The Hartree–Fock weight in 1,8-naphthyridine, from energy moments

1,8-Naphthyridine, C₈H₆N₂, has the SMILES c1cnc2ncccc2c1, whose order numbers its heavy atoms. It is held planar, with these (y, z) in Å and their images under y → −y: C1 (2.40, −0.39), C2 (2.29, 1.03), N3 (1.15, 1.69), C4 (0, 0.97), C8 (−1.25, −1.13), C9 (0, −0.47). Hydrogens lie on the outer bisectors, with C–H = 1.09 Å. Ĥ is the Coulomb Hamiltonian of 8 of its 10 valence π electrons (60 electrons in all are frozen) in 8 orbitals: π₂² π₃² π₄² π₅² of Hartree–Fock (RHF) in 6-31G, and the lowest 4 of the 5 virtual π combinations closest to the STO-3G space. Its rounded integrals define a finite-basis problem, not the continuum one. Energies are in mEh, with totals counted from E(RHF) = −415.159 Eh. The Fock levels are π₂ −489 (19% each on C2 and C6), π₃ −441 (18% each on C10 and C8), π₄ −341, π₅ −341, π₆ 132 (19% each on C10 and C8), π₇ 181 (23% on C4), π₈ 253 (16% each on C10 and C8) and π₉ 344 (18% each on C1 and C7). Percentages are uncertified weights of orbitals on atoms and, below, of vectors in excitations i → a of the RHF determinant (only the largest are listed).

ψ is the lowest of 900 ¹A₁ states (in C₂v), with energy E₀. Bound w = |⟨Φ|ψ⟩|², for the RHF determinant Φ, from its Lanczos coefficients a_k (diagonal) and b_k, which encode its energy moments, and a sharp floor under the second level. Bounds are rounded outwards. Widths are taken from the printed bounds; other table entries, intermediate steps and diagnostics use unrounded values.

As exceptions, (V/D)², the share of the variance and the share of the slack come from the printed numbers.

The second ¹A₁ level (70% π₄ → π₆), rounded down, is β = 231. A verified Cholesky factorization of Ĥ − β plus a rank-one term proves that only ψ lies below it (this step needs the whole matrix, and is not timed below). So w is Φ's whole weight below 231. These are the heaviest excitations in ψ, each with the norm V and mean energy D of its part of ĤΦ, and the first-order weight (V/D)² (all uncertified):
excitation | coupling V | energy D | (V/D)² | weight in ψ
π₄ π₅ → π₆ π₇ | 82 | 689 | 0.014 | 0.017
π₃ π₄ → π₆ π₈ | 85 | 911 | 0.0087 | 0.016
π₄² → π₆² | 56 | 562 | 0.0099 | 0.013
π₅² → π₇² | 61 | 622 | 0.0096 | 0.010
π₂ π₄ → π₆ π₉ | 67 | 1009 | 0.0044 | 0.0091

Their V² make up 41% of the variance, b₁² = 248.16². With a₁ = 0, Cantelli's inequality gives w ≥ 231²/(231² + 248.16²) ≈ 0.464. Next, a₂ = 820.34, so the Ritz values are 410.17 ∓ √(410.17² + 248.16²) = −69.23 and 889.57. As E₀ is below the first, averaging (Ĥ − 889.57)² in Φ gives w ≤ (248.16² + 889.57²)/958.80² ≈ 0.928 (Gauss). For the other side, the pivots of the Lanczos matrix minus β start from d₁ = −231, with d₂ = 820.34 − 231 + 248.16²/231 = 855.9. Closing the chain with a* = β + b₂²/d₂ = 231 + 407.35²/855.9 = 424.9 makes β an eigenvalue, with the levels −101.5, 231 and 1115.7 (Gauss–Radau) and the lowest eigenvector (1, −0.4091, 0.3166). No spectrum with these moments has less weight below β (Chebyshev–Markov–Stieltjes), so w ≥ 1/(1 + 0.4091² + 0.3166²) ≈ 0.788.

Repeating this for 8 steps (2 ms to find a_k and b_k), the lowest levels also enclose E₀ (Lehmann, Ritz). The last column uses the uncertified w = 0.8852:
k | a_k | b_k | d_k | a* | E₀ ≥ | E₀ ≤ | w ≥ | w ≤ | width/(1 − w)
1 | 0 | 248 | −231 | −36 | −266.7 | 0 | 0.464 | 1 | 4.7
2 | 820 | 407 | 856 | 425 | −101.6 | −69.2 | 0.788 | 0.928 | 1.2
3 | 1322 | 630 | 897 | 673 | −85.8 | −78.8 | 0.860 | 0.902 | 0.37
4 | 1563 | 750 | 890 | 864 | −83.1 | −81.1 | 0.877 | 0.892 | 0.13
5 | 1868 | 808 | 1004 | 882 | −82.31 | −81.80 | 0.8828 | 0.8875 | 0.041
6 | 1908 | 880 | 1027 | 985 | −82.13 | −81.97 | 0.8845 | 0.8861 | 0.014
7 | 1807 | 840 | 822 | 1088 | −82.087 | −82.039 | 0.88494 | 0.88552 | 0.0051
8 | 1941 | 868 | 853 | 1114 | −82.075 | −82.060 | 0.88508 | 0.88530 | 0.0019

At k = 3, 60% of the slack is in the lower bound, whose spectrum puts 0.074 at 231. The true second level has 0.0036, and the heaviest excited levels have 0.011 at 359 (20% π₅ → π₈), 0.010 at 454 (14% π₃ π₅ → π₆²) and 0.0075 at 470 (21% π₅² → π₇²), uncertified. Lowering β to 74 or −19 would leave w ≥ 0.778 or 0.472. Knowing E₀ = −82.07 would give Eckart's w ≥ 231/313.07 ≈ 0.737, and Gordon's w ≤ 1/(1 + (82.07/248.16)²) ≈ 0.902, and then [0.867, 0.890] at k = 2, [0.8814, 0.8863] at k = 3 and [0.8842, 0.8856] at k = 4.